Quantum Max Cut on a triangle-free graph with 14 vertices and 20 edges

On 14 qubits, hᵢⱼ = (1 − SWAPᵢⱼ)/2 projects on a singlet. Bound the top eigenvalue λ of Σ hᵢⱼ over the 20 edges 1–2, 1–6, 2–3, 3–4, 3–7, 4–5, 4–8, 5–6, 5–9, 5–14, 6–7, 7–8, 8–9, 8–13, 9–10, 10–11, 10–14, 11–12, 12–13, 13–14.

Bounds are rounded outwards (lower ones down, upper ones up). Percentages come from the printed bounds, and the share of λ that the matching achieves is rounded down.

Any state's score bounds λ from below. A maximum cut, {1,3,5,8,10,12} | {2,4,6,7,9,11,13,14}, misses 6–7, 13–14, and scores 18/2 as a product state. Singlets on the matching 1–6, 2–3, 4–5, 7–8, 9–10, 11–12, 13–14 leave 1/4 on the other edges, and score 7 + 13/4 = 10.25.

From above, a star of d edges has Σh ≤ (d+1)/2, so the positive parts of 2⟨h⟩ − 1 form a fractional matching. Its dual, yᵢ + yⱼ ≥ 1 with y = 1/2 on every vertex, gives λ ≤ (20 + 7)/2 = 13.5.

Squares of Hermitian operators are nonnegative, and expand by h² = h and {hᵢⱼ, hᵢₖ} = (hᵢⱼ + hᵢₖ − hⱼₖ)/2. Images are under (1 12)(2 11)(3 10)(4 9)(5 8)(6 13)(7 14).
  (3 − 2(h₁,₂ + h₁,₆))² = 9 − 6(h₁,₂ + h₁,₆) − 2h₂,₆, weight 5, 2 images
  (3 − 2(h₁,₂ + h₂,₃))² = 9 − 6(h₁,₂ + h₂,₃) − 2h₁,₃, weight 5, 2 images
  (2 − (h₂,₃ + h₃,₄ + h₃,₇))² = 4 − 2(h₂,₃ + h₃,₄ + h₃,₇) − 0.5(h₂,₄ + h₂,₇ + h₄,₇), weight 15, 2 images
  (2 − (h₃,₄ + h₄,₅ + h₄,₈))² = 4 − 2(h₃,₄ + h₄,₅ + h₄,₈) − 0.5(h₃,₅ + h₃,₈ + h₅,₈), weight 15, 2 images
  (5 − 2(h₄,₅ + h₅,₆ + h₅,₉ + h₅,₁₄))² = 25 − 10(h₄,₅ + h₅,₆ + h₅,₉ + h₅,₁₄) − 2(h₄,₆ + h₄,₉ + h₄,₁₄ + h₆,₉ + h₆,₁₄ + h₉,₁₄), weight 3, 2 images
  (2 − (h₁,₆ + h₅,₆ + h₆,₇))² = 4 − 2(h₁,₆ + h₅,₆ + h₆,₇) − 0.5(h₁,₅ + h₁,₇ + h₅,₇), weight 15, 2 images
  (2 − (h₃,₇ + h₆,₇ + h₇,₈))² = 4 − 2(h₃,₇ + h₆,₇ + h₇,₈) − 0.5(h₃,₆ + h₃,₈ + h₆,₈), weight 15, 2 images
The weighted sum is ≥ 0, with constant 2×5×9 + 2×5×9 + 2×15×4 + 2×15×4 + 2×3×25 + 2×15×4 + 2×15×4 = 810. Dropping non-edges, each coefficient of −h should reach 60:
  1–2, 11–12: 2×5×6 = 60
  1–6, 12–13: 5×6 + 15×2 = 60
  2–3, 10–11: 5×6 + 15×2 = 60
  3–4, 9–10: 2×15×2 = 60
  3–7, 10–14: 2×15×2 = 60
  4–5, 8–9: 15×2 + 3×10 = 60
  4–8, 5–9: 15×2 + 3×10 = 60
  5–6, 8–13: 3×10 + 15×2 = 60
  5–14, 7–8: 3×10 + 15×2 = 60
  6–7, 13–14: 2×15×2 = 60
So λ ≤ 810/60 = 13.5.

Diagonalization certifies 11.9117 ≤ λ ≤ 11.9118. Measured from the lower end, the stars are 13% off and these squares 13%. At level k of a hierarchy, a semidefinite program finds the best sum of squares of degree-k polynomials in Paulis or swaps:
  Pauli level 1 (49 moments): λ ≤ 17.5998, 48% off
  swap level 1 (1582 moments, 1 s): λ ≤ 12.3906, 4.0% off
  Pauli level 2 (1582 moments, 2 s): λ ≤ 12.1290, 1.8% off

Uncertified ⟨h⟩ at swap level 1 (in brackets, the top eigenstate), for one edge of each symmetry class: 0.76 (0.86) on 1–2, 0.63 (0.51) on 1–6, 0.57 (0.46) on 2–3, 0.74 (0.77) on 3–4, 0.55 (0.54) on 3–7, 0.54 (0.46) on 4–5, 0.59 (0.57) on 4–8, 0.56 (0.55) on 5–6, 0.63 (0.65) on 5–14, 0.64 (0.57) on 6–7. The relaxation puts 4.027 on the 10 pairs within {1,2,3,6,7}, where a total spin ≥ 1/2 allows (5 − 1)(5 + 3)/8 = 4. That constraint with its symmetry images gives 12.3847, closing 1% of the gap. Summed before rounding, the relaxation puts 3.148 on 1–2, 1–6, 2–3, 3–7, 6–7, whose top eigenvalue is ≈ 3.118. That constraint with its symmetry images gives 12.3835, closing 1% of the gap.

By the printed squares alone, the matching achieves 10.25/13.5 ≥ 75.9% of λ.